Weighted cluster bounds for the t–J–V model on the dimerized chain at n = 3/4

Spin-½ electrons move on an infinite one-dimensional lattice with sites A and B in each cell, and the operators c are projected so that no site is doubly occupied. Each cell's bonds, with the far end's cell offset in brackets, are of two types:
  α (strong): A–B, with t = 1, V = 0.5, J = 0.3
  β (weak): B–A(1), with t = 0.7, V = 0.35, J = 0.15
Each site has two bonds.

  H = Σ_bonds [−t T_ij + V n_i n_j + J(S_i·S_j − (1/4) n_i n_j)],

with T_ij = Σ_σ (c†_iσ c_jσ + h.c.), n_i = n_i↑ + n_i↓ and S_i the spin at i. There are n = 3/4 electrons per site, or 3/2 per cell, and e is the ground-state energy per site. How well do clusters of 2 to 10 sites bound e from below?

Bounds are rounded outwards (lower ones down, upper ones up). Unless stated otherwise, gaps and percentages come from the printed numbers.

Single bonds. Sharing each site's terms equally among its bonds writes H − μ Σ n_i, with μ = 2, as a sum of two-site operators h.
  α, 1 per cell: h = −T_12 + 0.3 S_1·S_2 + 0.425 n_1 n_2 − (n_1 + n_2). With N = 0 to 2 electrons the lowest levels are 0, −2 and −1.8.
  β, 1 per cell: h = −0.7 T_12 + 0.15 S_1·S_2 + 0.3125 n_1 n_2 − (n_1 + n_2). The levels are 0, −1.7 and −1.8.
A cell has ⟨Σ n_i⟩ = 1.5, so e ≥ [−2 − 1.8 + 2 × 1.5]/2 = −0.4000.

Upper bounds come from trial states. Uncorrelated sites, filled at random, have energy 531/2560. A Fermi sea with one fixed spin direction on each site (a net spin of 0.38 per site) gives e ≤ −0.16676. Matrix-product states of bond dimension 16, 40 and 100 give e ≤ −0.24838, −0.24915 and −0.24930. A gap is the distance from a lower bound to −0.24930, relative to the energy 531/2560 + 0.24930 ≈ 0.45672 gained over the uncorrelated sites.

Anderson's clusters. Averaging a ground state over the lattice's symmetries keeps its energy and gives equivalent terms equal means. All sites are equivalent. So if a cluster operator h has the same total coefficient, for each type of term, as one cell of H − μ Σ n_i, then 2e − 1.5μ = ⟨h⟩, which is at least the lowest level λ of h over all sectors of particle number and Sᶻ. Each bound has its own best μ, and a cluster's means refer to a mixture of the lowest states of h with the right density. The table gives the lower bound on e when each total is shared equally, and when the shares are optimized. Sites are named by position, so B1 is site B of cell 1.
row | sites | bonds | largest sector | equal weights | optimized | gap | seconds
(a) | A0 B0 A1 | 1α 1β | 6 | −0.35990 | −0.31312 | 14% | <0.1
(b) | A0 B0 A1 B1 | 2α 1β | 12 | −0.39075 | −0.29754 | 11% | <0.1
(c) | A0 B0 A1 B1 A2 | 2α 2β | 30 | −0.31607 | −0.27370 | 5.3% | 0.1
(d) | A0 B0 A1 B1 A2 B2 | 3α 2β | 90 | −0.30014 | −0.26420 | 3.3% | 0.1
(e) | A0 B0 A1 B1 A2 B2 A3 | 3α 3β | 210 | −0.29714 | −0.26207 | 2.8% | 0.5
(f) | A0 B0 A1 B1 A2 B2 A3 B3 | 4α 3β | 560 | −0.29650 | −0.26201 | 2.8% | 0.5
(g) | A0 B0 A1 B1 A2 B2 A3 B3 A4 | 4α 4β | 1680 | −0.28658 | −0.25768 | 1.8% | 3
(h) | A0 B0 A1 B1 A2 B2 A3 B3 A4 B4 | 5α 4β | 4200 | −0.27776 | −0.25561 | 1.4% | 6
With equal weights (b) loses to some smaller cluster. Optimized, (c) with 5 sites beats every equal-weight row.

Number the sites as listed, from 1. Row (a) has bonds α 12, β 23. Its optimized weights, at μ = 2.24, round to
  h = −T_12 − 0.7 T_23 + 0.3 S_1·S_2 + 0.15 S_2·S_3 + 0.425 n_1 n_2 + 0.3125 n_2 n_3 − 1.29 n_1 − 2.2 n_2 − 0.99 n_3.
With 0, 1, 2, … electrons the lowest levels are about 0.00, −3.02, −3.987, −3.985. The proved minimum gives e ≥ [−3.98668 + 2.24 × 1.5]/2 = −0.31334. A separate certificate, not shown, has less rounded coefficients, and its own minimum over all particle numbers gives −0.31312.

Row (c) has bonds α 12 34, β 23 45. Its optimized weights, at μ = 1.66, round to
  h = −0.39 T_12 − 0.61 T_34 − 0.45 T_23 − 0.25 T_45 + 0.14 S_1·S_2 + 0.16 S_3·S_4 + 0.16 S_2·S_3 − 0.01 S_4·S_5 + 0.17 n_1 n_2 + 0.255 n_3 n_4 + 0.2 n_2 n_3 + 0.1125 n_4 n_5 − 0.33 n_1 − 0.81 n_2 − 1.06 n_3 − 0.9 n_4 − 0.22 n_5.
The levels are about 0.00, −1.76, −2.73, −3.034, −3.038, −2.83. The proved minimum gives e ≥ [−3.03841 + 1.66 × 1.5]/2 ≥ −0.27421. A separate certificate with less rounded coefficients gives −0.27370.

Row (d) has bonds α 12 34 56, β 23 45. Its optimized weights, at μ = 1.76, round to
  h = −0.46(T_12 + T_56)/2 − 0.54 T_34 − 0.7(T_23 + T_45)/2 + 0.13(S_1·S_2 + S_5·S_6)/2 + 0.17 S_3·S_4 + 0.15(S_2·S_3 + S_4·S_5)/2 + 0.21(n_1 n_2 + n_5 n_6)/2 + 0.215 n_3 n_4 + 0.3125(n_2 n_3 + n_4 n_5)/2 − 0.47(n_1 + n_6)/2 − 1.23(n_2 + n_5)/2 − 1.82(n_3 + n_4)/2.
The levels are about 0.00, −1.58, −2.46, −2.99, −3.168, −3.169, −3.02. The proved minimum gives e ≥ [−3.16886 + 1.76 × 1.5]/2 = −0.26443. A separate certificate with less rounded coefficients gives −0.26420.

Row (f) has bonds α 12 34 56 78, β 23 45 67. In its certificate, at μ = 1.72, h is the sum over rows of the coefficient times the average of the operators.
operators | equal share | mean at equal shares (uncertified) | optimized coefficient, rounded
T_ij on α bonds, total −1:
  T_12, T_78 | 1/2 | 0.31 | −0.17
  T_34, T_56 | 1/2 | 0.55 | −0.83
T_ij on β bonds, total −0.7:
  T_23, T_67 | 2/3 | 0.64 | −0.35
  T_45 | 1/3 | 0.38 | −0.35
S_i·S_j on α bonds, total 0.3:
  S_1·S_2, S_7·S_8 | 1/2 | −0.44 | 0.05
  S_3·S_4, S_5·S_6 | 1/2 | −0.14 | 0.25
n_i n_j on α bonds, total 0.425:
  n_1 n_2, n_7 n_8 | 1/2 | 0.63 | 0.085
  n_3 n_4, n_5 n_6 | 1/2 | 0.39 | 0.34
S_i·S_j on β bonds, total 0.15:
  S_2·S_3, S_6·S_7 | 2/3 | −0.11 | 0.07
  S_4·S_5 | 1/3 | −0.32 | 0.08
n_i n_j on β bonds, total 0.3125:
  n_2 n_3, n_6 n_7 | 2/3 | 0.34 | 0.16
  n_4 n_5 | 1/3 | 0.52 | 0.1525
n_i, total −3.44:
  n_1, n_8 | 1/4 | 0.91 | −0.15
  n_2, n_7 | 1/4 | 0.71 | −0.53
  n_3, n_6 | 1/4 | 0.63 | −1.2
  n_4, n_5 | 1/4 | 0.75 | −1.56
The levels are about 0.00, −1.36, −2.30, −2.71, −2.98, −3.085, −3.104, −3.074, −2.94. The proved minimum gives e ≥ [−3.10414 + 1.72 × 1.5]/2 = −0.26207. A separate certificate with less rounded coefficients gives −0.26201. Equal weights let ⟨S_3·S_4⟩ exceed ⟨S_1·S_2⟩ by 0.30, and the optimum brings both to about −0.28.

Reweighting (f) gains 0.03449, or 73% of its gap at equal weights. By the unrounded bounds of separate runs, reweighting only n_i gives 75% of that gain, only n_i n_j gives 39%, only T_ij gives 34% and only S_i·S_j gives 18%. Reweighting all but n_i gives 47%, all but n_i n_j gives over 99%, all but T_ij gives 91% and all but S_i·S_j gives 91%.

The gap 0.01271 of (f) splits among the terms of H by the difference of their uncertified means:
term | coefficient per site | mean in the bound | in the best trial state | part of the gap
T_ij on α bonds | −0.5 | 0.4738 | 0.4673 | 0.0033
T_ij on β bonds | −0.35 | 0.4431 | 0.4241 | 0.0067
S_i·S_j on α bonds | 0.15 | −0.2786 | −0.2738 | 0.0007
n_i n_j on α bonds | 0.2125 | 0.5052 | 0.5065 | 0.0003
S_i·S_j on β bonds | 0.075 | −0.2048 | −0.1882 | 0.0012
n_i n_j on β bonds | 5/32 | 0.5106 | 0.5141 | 0.0005

Result: −0.25561 ≤ e ≤ −0.24930, a gap of 1.4%. The lower bound comes from row (h), by a separate certificate that is not shown. The best mean-field energy found, −0.16676, is too high by 0.08254 to 0.08885.